Is there a gap in a chain of 3 species with biased exchange?

Each site of an infinite chain has the states |0⟩, |1⟩, |2⟩, and H = Σhᵢ, where hᵢ acts on 2 consecutive sites as P₁ + P₂ + P₃ + (1/2)P₄, with orthogonal projectors on
P₁: |01⟩ − 2|10⟩
P₂: 2|02⟩ − 3|20⟩
P₃: |12⟩ − 3|21⟩
P₄: |22⟩
Bound Δ, the infimum of the positive spectrum over all finite defects and domain walls between zero-energy states.

All bounds are rounded outwards (lower ones down, upper ones up). The percentage after “at least” comes from the printed bounds, and is rounded down.

The moves conserve the counts N(1) and N(2). Up to period 3, the repeating patterns on which no term acts are 0 and 1.

Upper bounds. H maps a finite defect in such patterns only to other shapes and positions of it, and any positive level among these is at least Δ (z is the Bloch phase per step, tried at ±1). A search of hundreds of defects for low levels gave these examples:
- …111 2 111… only hops, in steps of 1. On it 10H = 10 − 3z − 3z⁻¹. At z = 1 this is 2/5.
- …000 1 000… only hops, in steps of 1. On it 5H = 5 − 2z − 2z⁻¹. At z = 1 this is 1/5.
- …000 2 000… only hops, in steps of 1. On it 13H = 13 − 6z − 6z⁻¹. At z = 1 this is 1/13.

On 3 sites, h₁+h₂ splits the strings on which it acts into connected classes:
001 010 100 (and 1 more with this spectrum): [[1,−2,0], [−2,5,−2], [0,−2,4]]/5, eigenvalues 0, 3/5, 7/5
002 020 200: [[4,−6,0], [−6,13,−6], [0,−6,9]]/13, eigenvalues 0, 7/13, 19/13
012 021 102 120 201 210: [[39,−39,−52,0,0,0], [−39,157,0,0,−60,0], [−52,0,144,−60,0,0], [0,0,−60,103,0,−39], [0,−60,0,0,116,−52], [0,0,0,−39,−52,221]]/130, characteristic polynomial x(x − 2)(650x² − 1300x + 497)², eigenvalues 0, 0.515 (×2), 1.49 (×2), 2
022 202 220: [[21,−12,0], [−12,26,−12], [0,−12,31]]/26, characteristic polynomial (x − 1)(676x² − 1352x + 363), eigenvalues (26 − √313)/26, 1, (26 + √313)/26
112 121 211: [[1,−3,0], [−3,10,−3], [0,−3,9]]/10, eigenvalues 0, 7/10, 13/10
122 212 221: [[6,−3,0], [−3,10,−3], [0,−3,14]]/10, characteristic polynomial (x − 1)(50x² − 100x + 33), eigenvalues (10 − √34)/10, 1, (10 + √34)/10
222: 1

Lower bounds. Let εₘ be the least nonzero level of m consecutive terms with open ends. Terms more than 1 apart commute, so their products are ≥ 0, and ‖h‖ ≤ 1. Squaring the block and adding its translates, as Knabe did, then gives Δ ≥ (mεₘ − 1)/(m − 1), which no length below makes positive. Gosset and Mozgunov's weights j(m + 1 − j) on the terms give (28/27)(ε₆ − 3/28) at m = 6. A semidefinite program also finds a γ for which H² − γH splits into positive m-term pieces and positive distant products, so Δ ≥ γ.
m | largest matrix | εₘ ≥ | in the class of | Gosset–Mozgunov | unknowns in the program | γ | seconds
2 | 6 | 0.3195 | 022 | none | 4 | 0.0769230 | 0.03
3 | 12 | 0.2351 | 0022 | none | – | not run | 0.01
4 | 30 | 0.1886 | 00022 | none | – | not run | 0.02
5 | 90 | 0.1601 | 000022 | 0.0188 | – | not run | 0.05
6 | 210 | 0.1413 | 0000022 | 0.0354 | – | not run | 0.2

A short certificate, checked exactly, is M = {h₁,h₂} + ΣᵢΣ_P aᵢ(P) g(P) Pᵢ ≥ 0, where h = Σg(P) P:
projector | g | a₁, a₂ | g − Σa
P₁ | 1 | 2/3, 10/39 | 1/13
P₂ | 1 | 6/13, 6/13 | 1/13
P₃ | 1 | 1/3, 23/39 | 1/13
P₄ | 1/2 | −1/4, 35/52 | 1/13
The anticommutators have total weight 1 at distance 1, as in H², and farther terms commute and have products ≥ 0. So the translates of M add up to at most H² − (1/13)H, and Δ ≥ 1/13. On each class of connected states on which a term acts, M is
001 010 100 (and 1 more with this spectrum): [[50,−178,156], [−178,642,−572], [156,−572,520]]/975, characteristic polynomial x(24375x² − 30300x + 224), eigenvalues 0, 0.00744, 1.24
002 020 200: [[24,−60,36], [−60,150,−90], [36,−90,54]]/169, eigenvalues 0 (×2), 228/169
012 021 102 120 201 210: eigenvalues 0, 0.00436, 0.0248, 1.45, 1.53, …
022 202 220: [[1063,−792,288], [−792,1200,−1032], [288,−1032,1199]]/1352, eigenvalues 0.00558, 0.618, 1.94
112 121 211: [[230,−807,351], [−807,2902,−1443], [351,−1443,1170]]/3900, eigenvalues 0, 0.0963, 1.01
122 212 221: [[3665,−2184,702], [−2184,4204,−4656], [702,−4656,10185]]/7800, eigenvalues 0.0943, 0.550, 1.67
222: 37/52

The certificate meets the last defect's level, so Δ = 1/13 exactly. The level ε₆ exceeds Δ by at least 83%.